19 strictly correlated electrons in a harmonic dot

In the continuous plane, 19 electrons have the angle-averaged density ρ of oscillator orbitals of unit length. By radial nodes and angular momentum, the occupations are 2 in (0, 0), 4 in (0, 1), 2 in (1, 0), 4 in (0, 2), 4 in (1, 1) and 3 in (0, 3). Pairs at distance d repel with w = 1/d. V is the least mean repulsion of any plan, a joint distribution of the 19 positions with density ρ.

Bounds on V and on integrals are rounded outwards (lower ones down, upper ones up), and percentages come from the printed numbers unless stated otherwise. The tangent's constant term is rounded down.

For a closed-form bound, project each position stereographically to a unit vector X in three dimensions, with r = 1.3 on the equator. Then 1/d = cc′/|X − X′| for c² = 2.6/(1.69 + r²). By its tangent in |X − X′|² near 1.45², 1/|X − X′| is at least 0.7064 + 0.328 X·X′. The pair sums are squares of Σc and ΣcX less self-terms, and a mean square is at least the squared mean. With ∫ρc ≥ 15.48, ∫ρc² ≤ 13.33 and |∫ρcX| ≥ 0.21, this gives V ≥ ½[0.7064(15.48² − 13.33) + 0.328(0.21² − 13.33)] ≥ 77.7.

Upper bounds. The mean number N(r) within r is 1, 2, … at r = 0.482, 0.673, 0.826, 0.963, 1.09, 1.21, 1.33, 1.44, 1.54, 1.65, 1.74, 1.84, 1.94, 2.04, 2.15, 2.28, 2.44, 2.66. Cut ρ into 1900 thin annuli of equal weight, deal them into 100 equally likely configurations, optimize each one's angles and rotate it at random. Placing electrons at N(r) = t, 1 + t, 2 + t, … for 0 < t < 1 gives V ≤ 92.211, the zigzag t, 2 − t, 2 + t, 4 − t, 4 + t, … gives 92.150, and annealing the deal gives 92.051 (11 s).

Lower bounds. Suppose w ≥ g = u(r) + u(r′) + Σ_{l≤L} K_l(r, r′) cos lθ at all radii and mutual angles θ, where each kernel K_l is positive semidefinite. Summed over all pairs and self-pairs, its term is a sum of squared multipole moments, which average at least those of ρ (zero for l > 0). So V ≥ 18∫ρu + ½∬ρρK₀ − ½Σ∫ρK_l(r, r). A semidefinite program finds g in 20 radial splines, and interval arithmetic checks it everywhere, lowering it slightly where needed. Gaps to the best plan are relative to its repulsion:
L | unknowns | V ≥ | gap | time | g at r = r′ = 1.6
0 | 210 | 60.460 | 34% | 4 s | 0.312
1 | 420 | 78.427 | 15% | 8 s | 0.441 + 0.193 cos θ
2 | 630 | 85.709 | 6.9% | 8 s | 0.517 + 0.308 cos θ + 0.103 cos 2θ
3 | 840 | 89.072 | 3.2% | 8 s | 0.571 + 0.392 cos θ + 0.171 cos 2θ + 0.063 cos 3θ
4 | 1050 | 90.689 | 1.5% | 10 s | 0.608 + 0.449 cos θ + 0.220 cos 2θ + 0.103 cos 3θ + 0.037 cos 4θ
6 | 1470 | 91.797 | 0.28% | 18 s | 0.655 + 0.526 cos θ + 0.283 cos 2θ + 0.155 cos 3θ + 0.080 cos 4θ + 0.037 cos 5θ + 0.012 cos 6θ
8 | 1890 | 91.974 | 0.084% | 25 s | 0.673 + 0.558 cos θ + 0.310 cos 2θ + 0.178 cos 3θ + 0.100 cos 4θ + 0.052 cos 5θ + 0.025 cos 6θ + 0.010 cos 7θ + 0.003 cos 8θ
12 | 2730 | 91.977 | 0.080% | 46 s | 0.674 + 0.559 cos θ + 0.311 cos 2θ + 0.179 cos 3θ + 0.101 cos 4θ + 0.053 cos 5θ + 0.026 cos 6θ + 0.010 cos 7θ + 0.003 cos 8θ
Terms of g under 0.0005 in size are left out.

So 91.977 ≤ V ≤ 92.051. What follows is uncertified. In the best plan, multipole fluctuations account for 3% of the unrounded gap (l = 0), 7% (l = 1), 3% (l = 2), 5% (l = 3), 3% (l = 4), 2% (l = 5) and 2% (l = 6). The rest is any other l, w − g on the plan's pairs, and discretization.

The bound's derivative approximates the Kantorovich potential v = δV/δρ; a trap −v would balance the repulsion. The last three columns are averages over the best plan, for an electron at r and for the count within r:
r | N(r) | ρ | v − v(3.1) | r² × outward force | distance to nearest neighbour | count's variance
0.22 | 0.20 | 1.3 | 7.62 | 0.02 | 0.86 | 0.2
0.38 | 0.61 | 1.4 | 7.50 | 0.14 | 0.85 | 0.2
0.76 | 2.55 | 1.4 | 6.92 | 1.10 | 0.89 | 0.6
1 | 4.28 | 1.2 | 6.37 | 2.58 | 0.87 | 0.2
1.3 | 6.75 | 1.1 | 5.52 | 5.14 | 0.92 | 0.2
1.5 | 8.57 | 1.0 | 4.88 | 7.64 | 0.93 | 1.1
1.7 | 10.56 | 0.96 | 4.18 | 10.45 | 1.0 | 0.6
1.9 | 12.61 | 0.85 | 3.45 | 13.10 | 1.0 | 0.6
2.1 | 14.53 | 0.68 | 2.74 | 15.36 | 1.1 | 0.9
2.3 | 16.14 | 0.49 | 2.07 | 17.04 | 1.1 | 0.4
2.8 | 18.39 | 0.13 | 0.661 | 18.92 | 1.4 | 0.3
3.1 | 18.82 | 0.041 | 0 | 19.24 | 1.6 | 0.1

How closely the rounded series for g follow w at r = r′ = 1.6 (rounded and not yet lowered, they can slightly exceed it):
θ | w | L = 1 | L = 2 | L = 4 | L = 12
15° | 2.394 | 0.627 | 0.904 | 1.324 | 1.670
30° | 1.207 | 0.608 | 0.835 | 1.088 | 1.181
45° | 0.817 | 0.577 | 0.735 | 0.816 | 0.814
60° | 0.625 | 0.538 | 0.620 | 0.601 | 0.625
75° | 0.513 | 0.491 | 0.508 | 0.479 | 0.513
90° | 0.442 | 0.441 | 0.414 | 0.425 | 0.441
105° | 0.394 | 0.391 | 0.348 | 0.393 | 0.394
120° | 0.361 | 0.345 | 0.312 | 0.358 | 0.361
150° | 0.324 | 0.274 | 0.302 | 0.311 | 0.322
180° | 0.312 | 0.248 | 0.312 | 0.313 | 0.314

Each program's dual is a relaxed pair distribution. In any plan 19 + 2⟨Σ_{i<j} cos lθ⟩ is a mean square, but these distributions need to keep it nonnegative only for l ≤ L:
l | L = 1 | L = 2 | L = 4 | L = 12 | plan
1 | 0.1 | 0.2 | 0.1 | 0.1 | 0.1
2 | −315 | 0.4 | 1.1 | 0.7 | 0.4
3 | 72 | −301 | 0.6 | 3 | 4
4 | 337 | 87 | 5 | 1.5 | 1.4
5 | −66 | 48 | −253 | 0.8 | 1.7
6 | −273 | 298 | 106 | 24 | 26